Two-electron density-matrix bounds for FOO⁺ with O2–F at 2.1 Å, (12e, 9o)

The model geometry is Cs, with these bond lengths in Å: O1–O2 1.12; O2–F 1.43. Angle: F–O2–O1 114°. From there O2–F is set to 2.1 Å, the pieces moving rigidly. H is the Coulomb Hamiltonian of 12 electrons in the 9 natural orbitals of a ¹A′ CASSCF/def2-SVP solution, with 6 inner orbitals (6 a′) kept full. This finite model is defined by its integrals in double precision, and its lower bounds say nothing about the continuum.

Orbitals (Cs labels; main atomic weights):
1 (a′): σ*(O1–O2); O2 2s 38%, O1 2s 36%
2 (a″): F 2pπ
3 (a′): σ(O1–O2); O1 2p 48%, O2 2p 48%
4 (a′): in-plane π(O1–O2); O1 2p 50%, O2 2p 48%
5 (a″): π(O1–O2); O2 2p 49%, O1 2p 49%
6 (a′): σ(O2–F); F 2p 50%, O1 2p 26%
7 (a′): σ*(O2–F); F 2p 49%, O2 2p 27%
8 (a″): π*(O1–O2); O1 2p 49%, O2 2p 48%
9 (a′): σ*(O1–O2); O1 2p 34%, O2 2p 34%

The determinant Φ with occupations |222222000⟩ lies at −248.0826 hartree. E is H's lowest singlet eigenvalue, in millihartree (mEh) from there, and −E will be called the correlation energy. How closely does each positivity condition bound E, and what does it forbid?

Energy bounds are rounded outwards (lower ones down, upper ones up). The gaps and percentages that follow come from the printed numbers, and are rounded down where marked ≥.

⟨H⟩ is linear in the one- and two-electron density matrices (the moments), so its minimum under conditions that every state obeys is a lower bound, here certified in interval arithmetic. The minimizing moments are called the optimum. With annihilators a, occupations n = a†a and their total N, ⟨B†B⟩ ≥ 0 for any linear combination B of monomials aa (D), a†a† (Q) or a†a (G). For aaa (T1) or a†aa (T2), the three-electron terms cancel in ⟨B†B + BB†⟩ ≥ 0. The moments are spin-invariant, and obey the sum rules ⟨X(N − 12)⟩ = ⟨XS_z⟩ = 0 for X = 1 or a†a. So the 12 electrons form 21 singlet and 45 triplet pairs, and the 6 holes 6 and 9. The 918 distinct moments fill blocks of these sizes.
operators | A′ | A″
D, Q, spin 0 | 27 | 18
D, Q, spin 1 | 18 | 18
G, spin 0 | 45 | 36
G, spin 1 | 45 | 36
T1, spin 1/2 | 124 | 116
T1, spin 3/2 | 38 | 46
T2, spin 1/2 | 378 | 351
T2, spin 3/2 | 162 | 162

H couples Φ by V = 286 mEh to a function with occupations |222220200⟩ that lies Δ = 174 above it, so those two alone reach about Δ/2 − √(V² + Δ²/4) = −212. Full CI (1,292 ¹A′ functions) gives a state Ψ with the leading weights |222222000⟩ 0.594, |222220200⟩ 0.308, |222202020⟩ 0.019, |222112110⟩ 0.013, |222200220⟩ 0.0099, |222111210⟩ 0.0081 and occupations 1.993, 1.983, 1.968, 1.966, 1.903, 1.320, 0.713, 0.119, 0.034. With such a weight, Φ may lie well above the Hartree–Fock determinant, which would make relative gaps look smaller. Another singlet lies only about 13 mEh higher, so an optimum may resemble a mixture of states more than Ψ. Ψ proves E ≤ −384.58 and is numerically exact, so a lower bound's gap to that is its own slack. Among cheaper upper bounds, CISD (102 functions) gives −316, CISDT (394 functions) gives −342 and CISDTQ (879 functions) gives −380.0.

In the ladder, Pauli caps each spin orbital at one electron. An eigenvalue is the least value of a condition's mean square over B with coefficients of norm 1, and the last column has those below −10⁻⁵ of the next two conditions, at each optimum.
conditions | E ≥ | gap | gap over −E | seconds | eigenvalues
D | −13638 | 13253.42 | 3446% | 0.5 | Q −5.0, G −30
D+Pauli | −9887 | 9502.42 | 2471% | 0.4 | Q −1.0, G −9.8
DQ | −1393 | 1008.42 | 262% | 0.4 | G −1.1, T1 −0.35
DG | −519.8 | 135.22 | 35% | 0.4 | Q −0.32, T1 −0.31
DQG | −409.5 | 24.92 | 6.5% | 0.5 | T1 −0.017, T2 −0.035
DQG+T1 | −404.7 | 20.12 | 5.2% | 1.4 | T2 −0.023
DQG+T2 | −387.98 | 3.40 | 0.88% | 12 | T1 −0.0040
DQG+T1+T2 | −387.83 | 3.25 | 0.85% | 12 | –

D alone lets orbital 3 [σ(O1–O2)] hold 5.67 electrons, and Pauli closes 28% of the D gap.

The D+Pauli optimum violates Q, for example on orbital 2 [F 2pπ]. For B = a†₂↑a†₂↓, B†B = (1−n₂↑)(1−n₂↓) = 1 − n₂↑ − n₂↓ + n₂↑n₂↓ has the rounded mean 0.000 in Ψ, but −0.994 in that optimum. In all, Q closes 89% of the D+Pauli gap. Imposing this inequality alone gives E ≥ −9214, or 7.9% of the gain from Q.

The DQ optimum violates G, for example on orbitals 2 [F 2pπ] and 8 [π*(O1–O2)]. For B = a†₂↑a₈↓, B†B = (1−n₂↑)n₈↓ = n₈↓ − n₂↑n₈↓ has the rounded mean 0.000 in Ψ, but −0.074 in that optimum. In all, G closes 98% of the DQ gap. Imposing this inequality alone gains next to nothing. All of G on these 2 orbitals gains next to nothing.

Q closes 82% of the DG gap. Its eigenvalue −0.32 at that optimum belongs to B = 0.70 a†₂↑a†₂↓ + 0.37 a†₆↑a†₆↓ + 0.33 a†₆↑a†₇↓ − 0.33 a†₆↓a†₇↑ + 0.30 a†₇↑a†₇↓ + …

The DQG optimum violates T1, for example on orbitals 3 [σ(O1–O2)], 5 [π(O1–O2)] and 9 [σ*(O1–O2)]. For B = a₉↑a₅↑a₃↑ (braces are anticommutators), {B†, B} = n₃↑n₅↑n₉↑ + (1−n₃↑)(1−n₅↑)(1−n₉↑) = 1 − n₃↑ − n₅↑ − n₉↑ + n₃↑n₅↑ + n₃↑n₉↑ + n₅↑n₉↑ has the mean 0.001 in Ψ, but −0.003 in that optimum. In all, T1 closes 19% of the DQG gap. Imposing this inequality alone gives E ≥ −409.1, or 8.3% of the gain from T1. All of T1 on these 3 orbitals gives E ≥ −409.0, or 10% of that gain.

The DQG optimum violates T2, for example on orbitals 3 [σ(O1–O2)], 8 [π*(O1–O2)] and 9 [σ*(O1–O2)]. For B = a†₈↓a₉↑a₃↑, {B†, B} = n₃↑(1−n₈↓)n₉↑ + (1−n₃↑)n₈↓(1−n₉↑) = n₈↓ − n₃↑n₈↓ + n₃↑n₉↑ − n₈↓n₉↑ has the mean 0.001 in Ψ, but −0.005 in that optimum. In all, T2 closes 86% of the DQG gap. Imposing this inequality alone gives E ≥ −409.3, or 0.9% of the gain from T2. All of T2 on these 3 orbitals gives E ≥ −408.7, or 3.7% of that gain.

The DQG+T1 optimum violates T2, for example on orbitals 2 [F 2pπ], 3 [σ(O1–O2)] and 9 [σ*(O1–O2)]. For B = a†₂↑a₉↑a₃↑, {B†, B} = (1−n₂↑)n₃↑n₉↑ + n₂↑(1−n₃↑)(1−n₉↑) = n₂↑ − n₂↑n₃↑ − n₂↑n₉↑ + n₃↑n₉↑ has the mean 0.0007 in Ψ, but −0.0018 in that optimum. In all, T2 closes 84% of the DQG+T1 gap. Imposing this inequality alone gains next to nothing. All of T2 on these 3 orbitals gains next to nothing.

The optima's moments, here and above, are uncertified. In this selection, n with no arrow counts both spins, and S is an orbital's spin.
rounded mean of | Ψ | DQG+T1+T2 | DQG+T1 | DQG | DQ
n₁ | 1.993 | 1.993 | 1.990 | 1.990 | 1.969
n₂ | 1.983 | 1.845 | 1.774 | 1.729 | 1.350
n₃ | 1.968 | 1.968 | 1.965 | 1.963 | 1.752
n₄ | 1.966 | 1.959 | 1.947 | 1.948 | 1.721
n₅ | 1.903 | 1.901 | 1.905 | 1.900 | 1.741
n₆ | 1.320 | 1.346 | 1.344 | 1.351 | 1.752
n₇ | 0.713 | 0.769 | 0.723 | 0.766 | 0.626
n₈ | 0.119 | 0.184 | 0.312 | 0.313 | 0.835
n₉ | 0.034 | 0.035 | 0.040 | 0.039 | 0.255
a†₇↑a†₇↓a₆↓a₆↑ | −0.448 | −0.382 | −0.341 | −0.323 | −0.206
a†₈↑a†₈↓a₅↓a₅↑ | −0.167 | −0.161 | −0.152 | −0.153 | −0.157
a†₉↑a†₉↓a₃↓a₃↑ | −0.072 | −0.074 | −0.081 | −0.087 | −0.263
S₅·S₈ | −0.022 | −0.016 | −0.016 | −0.016 | 0.000
S₃·S₉ | −0.014 | −0.013 | −0.013 | −0.013 | −0.001

So −387.83 ≤ E ≤ −384.58. CISD provably holds at least 316/409.5 ≥ 77.1% of the correlation energy by DQG, and 316/387.83 ≥ 81.4% by DQG+T1+T2.